Building a superpotential for a potential that changes its power, one function at a time

In the continuum in three dimensions, H = −∇² + V(r) (ħ = 1, mass ½), with V(r) = 0.5(1 + r²)^(3/4). Bound the lowest level E with ℓ = 0 and with ℓ = 1 by factorizing H. Errors are relative to the kinetic energy.

Bounds are rounded outwards (lower ones down, upper ones up). Errors come from the printed numbers, unless stated otherwise.

For ℓ = 0 and any φ(r), let A = d/dr − 1/r + φ. On reduced radial functions H = A†A + L, where L = V + φ′ + 2φ/r − φ², so E ≥ inf L (Barta), as A†A ≥ 0. If the solution of Au = 0 has a finite norm and energy, it gives the upper bound ⟨L⟩. Maximizing inf L is a convex problem. Of 32 candidate terms, each step adds the one that does best and can be rounded and proved in interval arithmetic, with near ties going to the shorter formula. A few of the others, picked by rank, are compared with it, using unrounded and uncertified optima. The tables give each step's bounds, L at a few radii, and the time to round and prove the lower bound. Errors are measured from the middle of the node count's interval.

1. Alone, r/√(25 + r²) leaves an error of 2.1%. Using r/(25 + r²) instead would make it 4.2 times as large, and using r e^(−0.04r²) instead would make it 5.0 times as large. With φ = 2.677r/√(25 + r²), L = 0.5(1 + r²)^(3/4) + 8.031/√(25 + r²) − 7.166329r²/(25 + r²) − 2.677r²/(25 + r²)^(3/2) ≥ 2.105, tightest at r ≈ 0 and 2.1. Here u = r exp(−2.677√(25 + r²)).
2. Adding r e^(−2r) removes 19% of the error. That gain would be 98% as large with r e^(−r²), 84% with √(5 + r) and 79% with √r. With φ = 2.66r/√(25 + r²) + 0.008r e^(−2r), L = 0.5(1 + r²)^(3/4) + 7.98/√(25 + r²) − 7.0756r²/(25 + r²) − 2.66r²/(25 + r²)^(3/2) + 0.024e^(−2r) − 0.016r e^(−2r) − 0.04256r²e^(−2r)/√(25 + r²) − 0.000064r²e^(−4r) ≥ 2.108, tightest at r ≈ 0.41 and 1.9. Here u = r exp(−2.66√(25 + r²) + 0.002e^(−2r) + 0.004r e^(−2r)).
3. Adding r e^(−0.04r²) removes 64% of the error. That gain would be 83% as large with r/(25 + r²), under 1% with e^(−r) and under 1% with a constant. With φ = 3.3r/√(25 + r²) + 0.05r e^(−2r) − 0.1318r e^(−0.04r²), φ′ = 82.5/(25 + r²)^(3/2) + 0.05(1 − 2r)e^(−2r) + 0.005272(2r² − 25)e^(−0.04r²) and L ≥ 2.116, tightest at r ≈ 0.90 and 2.4.
4. Adding r/(4 + r²) removes 98% of the error. That gain would be 99% as large with r e^(−0.2r). With φ = 3.683r/√(25 + r²) + 0.0035r e^(−2r) − 0.2362r e^(−0.04r²) + 0.15387r/(4 + r²), φ′ = 92.075/(25 + r²)^(3/2) + 0.0035(1 − 2r)e^(−2r) + 0.009448(2r² − 25)e^(−0.04r²) − 0.15387(2 + r)(r − 2)/(4 + r²)² and L ≥ 2.120472, tightest at r ≈ 0.76 and 1.8.
5. Adding r/√(1 + r²) removes 62% of the error. That gain would be 92% as large with r/(1 + r²). With φ = 3.673r/√(25 + r²) − 0.0001r e^(−2r) − 0.23469r e^(−0.04r²) + 0.1366r/(4 + r²) + 0.006221r/√(1 + r²), φ′ = 91.825/(25 + r²)^(3/2) + 0.0001(2r − 1)e^(−2r) + 0.0093876(2r² − 25)e^(−0.04r²) − 0.1366(2 + r)(r − 2)/(4 + r²)² + 0.006221/(1 + r²)^(3/2) and L ≥ 2.120525, tightest at r ≈ 0.77, 1.5 and 3.0.

A validated node count gives 2.120556840 < E < 2.120556841, with a kinetic energy near 0.749.
step | lower | error | upper | error | L(0.3) | L(0.88) | L(1.5) | L(2.3) | L(4) | time
1 | 2.105 | 2.1% | 2.12113 | 0.077% | 2.109 | 2.119 | 2.115 | 2.109 | 2.481 | 20 ms
2 | 2.108 | 1.7% | 2.12134 | 0.10% | 2.109 | 2.113 | 2.112 | 2.115 | 2.509 | 50 ms
3 | 2.116 | 0.61% | 2.120594 | 0.0050% | 2.1526 | 2.1162 | 2.1200 | 2.1163 | 2.2303 | 80 ms
4 | 2.120472 | 0.011% | 2.120556907 | 8.9×10⁻⁶% | 2.12185 | 2.120491 | 2.120497 | 2.120529 | 2.12256 | 0.1 s
5 | 2.120525 | 0.0043% | 2.120556927 | 0.000012% | 2.120598 | 2.120527 | 2.120526 | 2.120548 | 2.12354 | 0.2 s

Refitting without one term multiplies the final unrounded error by 830 (r/√(25 + r²)), 1.0 (r e^(−2r)), 220 (r e^(−0.04r²)), 36 (r/(4 + r²)) and 2.7 (r/√(1 + r²)). At step 4 the dual optimum (uncertified), the lowest-energy distribution that these terms can't rule out, puts probabilities 0.314, 0.608 and 0.078 at r ≈ 0.744, 1.82 and 3.25. Its ⟨r⟩ ≈ 1.59 and ⟨V⟩ ≈ 1.37 compare with the true 1.59 and 1.37.

For ℓ = 1, L = V + φ′ + 4φ/r − φ².

1. Alone, r/√(25 + r²) leaves an error of 2.8%. Using r/(25 + r²) instead would make it 3.4 times as large, and using r e^(−0.04r²) instead would make it 4.3 times as large. With φ = 2.6r/√(25 + r²), L = 0.5(1 + r²)^(3/4) + 13/√(25 + r²) − 6.76r²/(25 + r²) − 2.6r²/(25 + r²)^(3/2) ≥ 3.084, tightest at r ≈ 2.2. Here u = r² exp(−2.6√(25 + r²)).
2. Adding r e^(−0.04r²) removes 47% of the error. That gain would be 77% as large with r/(25 + r²). With φ = 3.2r/√(25 + r²) − 0.12r e^(−0.04r²), L = 0.5(1 + r²)^(3/4) − 0.6e^(−0.04r²) + 0.0096r²e^(−0.04r²) + 16/√(25 + r²) − 0.0144r²e^(−0.08r²) + 0.768r²e^(−0.04r²)/√(25 + r²) − 10.24r²/(25 + r²) − 3.2r²/(25 + r²)^(3/2) ≥ 3.1, tightest at r ≈ 0 and 2.7. Here u = r² exp(−3.2√(25 + r²) − 1.5e^(−0.04r²)).
3. Adding r e^(−0.2r) removes 99% of the error. That gain would be 99% as large with r/(4 + r²). With φ = 3.4918r/√(25 + r²) − 0.263r e^(−0.04r²) + 0.09818r e^(−0.2r), φ′ = 87.295/(25 + r²)^(3/2) + 0.01052(2r² − 25)e^(−0.04r²) + 0.019636(5 − r)e^(−0.2r) and L ≥ 3.11748, tightest at r ≈ 1.5, 2.4 and 3.5.

A validated node count gives 3.11772985 < E < 3.11772986, with a kinetic energy near 1.19.
step | lower | error | upper | error | L(0.6) | L(1.4) | L(2.1) | L(2.9) | L(4) | time
1 | 3.084 | 2.8% | 3.1210 | 0.27% | 3.108 | 3.104 | 3.085 | 3.121 | 3.420 | 20 ms
2 | 3.1 | 1.5% | 3.11794 | 0.018% | 3.114 | 3.127 | 3.111 | 3.103 | 3.206 | 50 ms
3 | 3.11748 | 0.021% | 3.11773036 | 0.000042% | 3.12517 | 3.11751 | 3.11752 | 3.11752 | 3.11828 | 0.1 s

At step 3 the dual optimum (uncertified), the lowest-energy distribution that these terms can't rule out, puts probabilities 0.460, 0.385 and 0.155 at r ≈ 1.47, 2.52 and 3.41. Its ⟨r⟩ ≈ 2.17 and ⟨V⟩ ≈ 1.92 compare with the true 2.17 and 1.92.

These factorizations alone put the excitation energy between 0.99692 and 0.99721.